A bulk donor with Rashba coupling, in a Zeeman field

In effective atomic units, H = ½p² + 0.2(σ_xp_y − σ_yp_x) − ½σ_z − 1/r, with Pauli matrices σ. Enclose E, the lowest level with J_z = L_z + σ_z/2 = 3/2 and even parity in z, in the 3D continuum.

Bounds are rounded outwards (lower ones down, upper ones up). Gaps and percentages come from the printed numbers.

Without the attraction, H₀ has the lowest band ½p² − √((0.2p_y)² + (0.2p_x)² + 0.5²). At its minimum the spin lies along the field, and the energy is E₀ = −0.5.

Absorbing the coupling into a matrix gauge field costs at most (0.04 + 0.04)/2, so the diamagnetic inequality gives E ≥ −0.5 − 0.04 − 0.5 = −1.04. Giving 0.46p² to the attraction puts its lowest level in this sector, n = 2, at −0.125/0.92. Then the band of H₀ − 0.46p² starts at −0.5. Together, E ≥ −0.6359. From above, the trial function r e^(−λr) with nℓ, m, spin = 2p, 1, ↑ has ⟨H⟩ = 0.5λ² − 0.5λ − 0.5, and λ = 0.5 gives E ≤ −0.625.

To prove E ≥ ε, show that H − ε has no negative eigenvalue. For a share t of the kinetic energy, write H − ε = [t(p² + λ²)/2 − 1/r] + W. The bracket is diagonal in the Sturmians, which are Coulomb functions with the common exponent λ and ⟨1/r⟩ = 1. Its entries are tλn − 1, with n = radial nodes + ℓ + 1, so only the first few are negative. If W ≥ 0, then W ≥ WP(PWP)⁻¹PW for any projector P (Aronszajn), and with P on a few Sturmians that leaves a finite matrix. For one function φ, with w = ⟨s, Wφ⟩ on each Sturmian s, the determinant changes sign, so that one negative eigenvalue is lifted, if ⟨φ, Wφ⟩ + Σw²/(tλn − 1) < 0. Sturmians left out of a table have w = 0.

Project on one mixture φ = Σ c·s of Sturmians s, at t = 0.73, λ = 0.6 and ε = −0.634. Then the band of H₀ − 0.365p² starts at −0.5. That covers ε + tλ²/2 = −0.5026. With ⟨X⟩ for ⟨s, Xφ⟩ at λ = 0.6,
  w = ⟨s, Wφ⟩ = 0.162·n·c + 0.454⟨1⟩ + 0.2⟨σ_xp_y − σ_yp_x⟩ − 0.5⟨σ_z⟩.
s (nℓ, m, spin) | c | ⟨1⟩ | ⟨σ_xp_y − σ_yp_x⟩ | ⟨σ_z⟩ | w | tλn − 1 | w²/(tλn − 1)
2p, 1, ↑ | 15 | 55.00 | −2.000 | 55.00 | 1.930 | −0.124 | −30.04
3p, 1, ↑ | −3 | −40.00 | 0 | −40.00 | 0.3820 | 0.314 | 0.4647
3d, 2, ↓ | 1 | 5.000 | −30.00 | −5.000 | −0.7440 | 0.314 | 1.763
4p, 1, ↑ | 0 | 7.906 | 0.6325 | 7.906 | −0.2372 | 0.752 | 0.075
4d, 2, ↓ | 0 | −2.0412 | 7.3485 | 2.0412 | −0.4776 | 0.752 | 0.3033
4f, 1, ↑ | 0 | 0 | −0.7746 | 0 | −0.1549 | 0.752 | 0.032
Here Σ cw = 27.06 and the last column sums to −27.40. Their total is negative, which lifts the only negative eigenvalue, so E ≥ −0.634.

Now P takes all Sturmians with n ≤ N. The upper bound is Rayleigh–Ritz's in the same shells, with its own λ, and both are checked in interval arithmetic.
N | functions | λ | t | lower | upper | gap/binding | seconds, given λ
2 | 1 | 0.55 | 0.902 | −0.6367 | −0.6250 | 0.088 | 0.01
3 | 3 | 0.65 | 0.62 | −0.63282 | −0.63205 | 0.0058 | 0.009
4 | 6 | 0.65 | 0.62 | −0.632434 | −0.632295 | 0.0011 | 0.009
6 | 15 | 0.65 | 0.62 | −0.6323357 | −0.63233416 | 1.2e-5 | 0.009
8 | 28 | 0.8 | 0.41 | −0.632334604 | −0.632334584 | 1.5e-7 | 0.01
The binding energy obeys 0.132334584 ≤ E₀ − E ≤ 0.132334604, and relative gaps use its lower end. The earlier lower bounds fall short of the best upper one by 308% (diamagnetic inequality), 2.7% (shared kinetic energy) and 1.3% (mixture).

Perturbation theory from −1/8 adds −0.5 at first order, and −0.08 (ℓ = 2) at second order. Its total, −0.7050, is below the best lower bound by 55% of the binding energy.

Keeping only the lowest angular momenta, at N = 6 and the same λ, with t searched afresh:
max ℓ | its weight in ψ at N = 8 (uncertified) | lower | upper
1 | 0.99309 | −0.655 | −0.6249
2 | 0.00670 | −0.632361 | −0.632300
3 | 2.0e-4 | −0.6323414 | −0.6323330
4 | 9.6e-7 | −0.6323357 | −0.63233415

The best Ritz function's moments (uncertified), with the first trial's in brackets, are ⟨1/r⟩ ≈ 0.263 (0.250), ⟨r⟩ ≈ 4.74 (5.00), ⟨σ_xp_y − σ_yp_x⟩ ≈ −0.0766 (0) and ⟨σ_z⟩ ≈ 0.987 (1.00).

Other levels, bounded the same way:
sector | level | lower | upper | level − E ≥ | ≤
J_z = 1/2, even in z | 1 | −1.01457 | −1.01454 | −0.38224 | −0.38220
J_z = −1/2, even in z | 1 | −0.63757 | −0.63756 | −0.00524 | −0.00522
J_z = −3/2, even in z | 1 | −0.55993 | −0.55992 | 0.07240 | 0.07242

Varying a factor on the coupling, which leaves E₀ the same:
factor | binding at least | at most
0.3 | 0.12563 | 0.12564
0.7 | 0.12851 | 0.12852
1 | 0.13233 | 0.13234
1.4 | 0.13999 | 0.14000